Second-order bounds on the valence population of Se in H₂Se⁺

H₂Se⁺ lies in the yz plane, with z pointing from Se along the bisector of its two equal bonds. It has Se–H = 1.49 Å and ∠HSeH = 92°. Ĥ is the Coulomb Hamiltonian of 7 electrons (28 more are frozen) in 6 orbitals: 8a₁² 4b₂² 9a₁² 4b₁¹ of Hartree–Fock (ROHF) in cc-pVDZ, and the 2 virtual combinations closest to the STO-3G space. Its rounded integrals define a finite-basis problem, not the continuum one. Energies are in Eh, with totals counted from E(ROHF) = −2400.645 Eh. The spin-averaged Fock levels are 8a₁ −1.240 (80% on Se), 4b₂ −0.851 (53% on Se), 9a₁ −0.779 (78% on Se), 4b₁ −0.510 (100% on Se), 5b₂ −0.011 (53% on H) and 10a₁ 0.076 (59% on H). Percentages are uncertified weights of orbitals on sets of like atoms and, below, of vectors in excitations i → a of the ROHF determinant (only the largest are listed).

ψ is the lowest of 49 ²B₁ states (in C₂v), and A is the valence population of Se, the number of electrons in its atomic orbitals. Operators are projected on these states. Atomic orbitals are the valence STO-3G functions, projected on the active orbitals and Löwdin-orthogonalized. Enclose ⟨A⟩ in ψ with a width quadratic in the error of the trial states φ: Ritz vectors in the Hartree–Fock determinant's Krylov spaces. A sharp floor under the second level may be used. Bounds are rounded outwards. Widths are taken from the printed bounds; other table entries, intermediate steps and diagnostics use unrounded values.

As exceptions, shares of the width and ratios quoted in the text come from the printed numbers. The bound s on the sine of φ's angle to ψ is rounded up.

The one-electron matrix of A has the rounded eigenvalues 0 (×2), 1 (×4). Filling the unrounded ones from either end with 4 up spins and 3 down spins gives A₋ = 3 ≤ A ≤ A₊ = 7. The second ²B₁ level (71% 4b₂ → 5b₂), rounded down, is β = 0.380. A verified Cholesky factorization of Ĥ − β plus a rank-one term proves that only ψ lies below it (this step needs the whole matrix, and is not timed below). Let E and a be the means in φ, r = (Ĥ − E)φ, σ = ‖r‖ and f = (A − a)φ. By Temple and Eckart, the sine of φ's angle to ψ is at most s = σ/√(σ² + (β − E)²).

For x ⊥ φ, subtracting [Ĥ, |x⟩⟨φ| − |φ⟩⟨x|] from A leaves ⟨A⟩ unchanged since ψ is an eigenstate (the hypervirial theorem). In φ, the mean becomes a′ = a − 2⟨r, x⟩ and the spread ρ = ‖f − Kx‖, where K is Ĥ − E projected off φ. Splitting ψ along and across φ then puts ⟨A⟩ between a′ ∓ 2sρ + s²(A∓ − a′ ∓ 2σ‖x‖), and solving Kx ≈ f removes the term linear in s.

Krylov 6 has E = −0.0369 and σ = 0.003506, so s = 0.003506/√(0.003506² + 0.4169²) ≈ 0.00841. It has a = 5.203827, ‖f‖ = 0.8607 and ⟨r, f⟩ = −0.000477. On f, K has mean 0.73861 and root mean square 0.75676, so the best multiple is x = (0.73861/0.75676²) f = 1.29 f, with ρ = 0.8607×√(1 − (0.73861/0.75676)²) ≈ 0.187. With x minimizing ρ among m vectors f, Kf, …:
m | ms | ρ | ‖x‖ | a′ | 2sρ | lower | upper
0 | – | 0.861 | 0 | 5.203827 | 0.0145 | 5.189 | 5.219
1 | 0.1 | 0.187 | 1.11 | 5.205057 | 0.00315 | 5.2017 | 5.2084
2 | 0.3 | 0.0630 | 1.21 | 5.205499 | 0.00106 | 5.2042 | 5.2067
4 | 0.6 | 0.00534 | 1.23 | 5.205604 | 8.98×10⁻⁵ | 5.20535 | 5.20583
8 | 0.9 | 0.000268 | 1.23 | 5.205594 | 4.50×10⁻⁶ | 5.20543 | 5.20573
16 | 1 | 2.08×10⁻⁷ | 1.23 | 5.205593 | 3.50×10⁻⁹ | 5.20543 | 5.20573

At m = 8 the bounds are 5.205594 − 4.50×10⁻⁶ − 7.07×10⁻⁵×(2.206 + 0.0086) and 5.205594 + 4.50×10⁻⁶ + 7.07×10⁻⁵×(1.794 + 0.0086). The two terms in ρ are then 3.0% of the width, against 97% at m = 0. The last x is 58% 4b₂ → 5b₂, 27% 9a₁ → 10a₁ and 12% 8a₁ → 10a₁, and its largest contributions to a′ − a are 0.0015 (4b₂ → 5b₂), 0.00078 (9a₁ → 10a₁) and −0.00067 (8a₁ → 10a₁).

Diagonalization gives 5.205588, from which these errors are counted. Each row uses the first m within 15% of its best width, and the last column divides its width by 0.0307, the distance from ROHF's 5.2363 to the uncertified true 5.2056 (A₋ or A₊ marks a bound no better than that):
φ | dimension | σ | s | error of a | of the last a′ | width at m = 0 | m used | lower | upper | relative width
ROHF | 1 | 0.205 | 0.476 | 0.031 | 0.0031 | 2.9 | 4 | 4.5 | 5.8 | 42
Krylov 2 | 2 | 0.0681 | 0.163 | 0.022 | 0.00064 | 0.68 | 4 | 5.14 | 5.27 | 4.2
Krylov 4 | 4 | 0.0152 | 0.0364 | 0.0067 | 9.1×10⁻⁵ | 0.14 | 8 | 5.2027 | 5.2082 | 0.18
Krylov 6 | 6 | 0.00351 | 0.00841 | −0.0018 | 5.0×10⁻⁶ | 0.030 | 8 | 5.20543 | 5.20573 | 0.0098
Krylov 8 | 8 | 0.000700 | 0.00168 | −0.00075 | 1.2×10⁻⁸ | 0.0059 | 8 | 5.205581 | 5.205595 | 0.00046

From Krylov 2 to Krylov 8, s falls 97-fold, the plain width 120-fold and the corrected one 9300-fold. The ROHF value, 5.2362542, is first excluded by Krylov 4, and Krylov 8 proves that correlation in this space lowers ⟨A⟩ by 0.030659 to 0.030674. The net charge on Se, 6 − ⟨A⟩, lies in [0.794405, 0.794419]. Of the uncertified shift, −0.0307, changes of occupation (chiefly 8a₁ −0.008, 4b₂ −0.034, 9a₁ −0.023, 5b₂ +0.036 and 10a₁ +0.029) supply −0.0136. The other −0.0171 is off-diagonal, A_pq times the density matrix, with its largest terms from 9a₁–10a₁ (2×0.354×(−0.0226) ≈ −0.016), 4b₂–5b₂ (2×0.499×(−0.00760) ≈ −0.0076) and 8a₁–9a₁ (2×0.205×0.00918 ≈ 0.0038).

Changing ∠HSeH from 92°, with new orbitals, Krylov 8 gives:
∠HSeH | ROHF | range | s | m | ρ | a′ | lower | upper
120° | 5.297 | [3, 7] | 0.0028 | 16 | 8.1×10⁻⁷ | 5.255028 | 5.255010 | 5.255042
140° | 5.392 | [3, 7] | 0.0063 | 16 | 1.5×10⁻⁶ | 5.33178 | 5.33169 | 5.33185
160° | 5.555 | [3, 7] | 0.018 | 16 | 1.4×10⁻⁵ | 5.4662 | 5.4653 | 5.4667

So ⟨A⟩ rises at each step from 92° to 160°.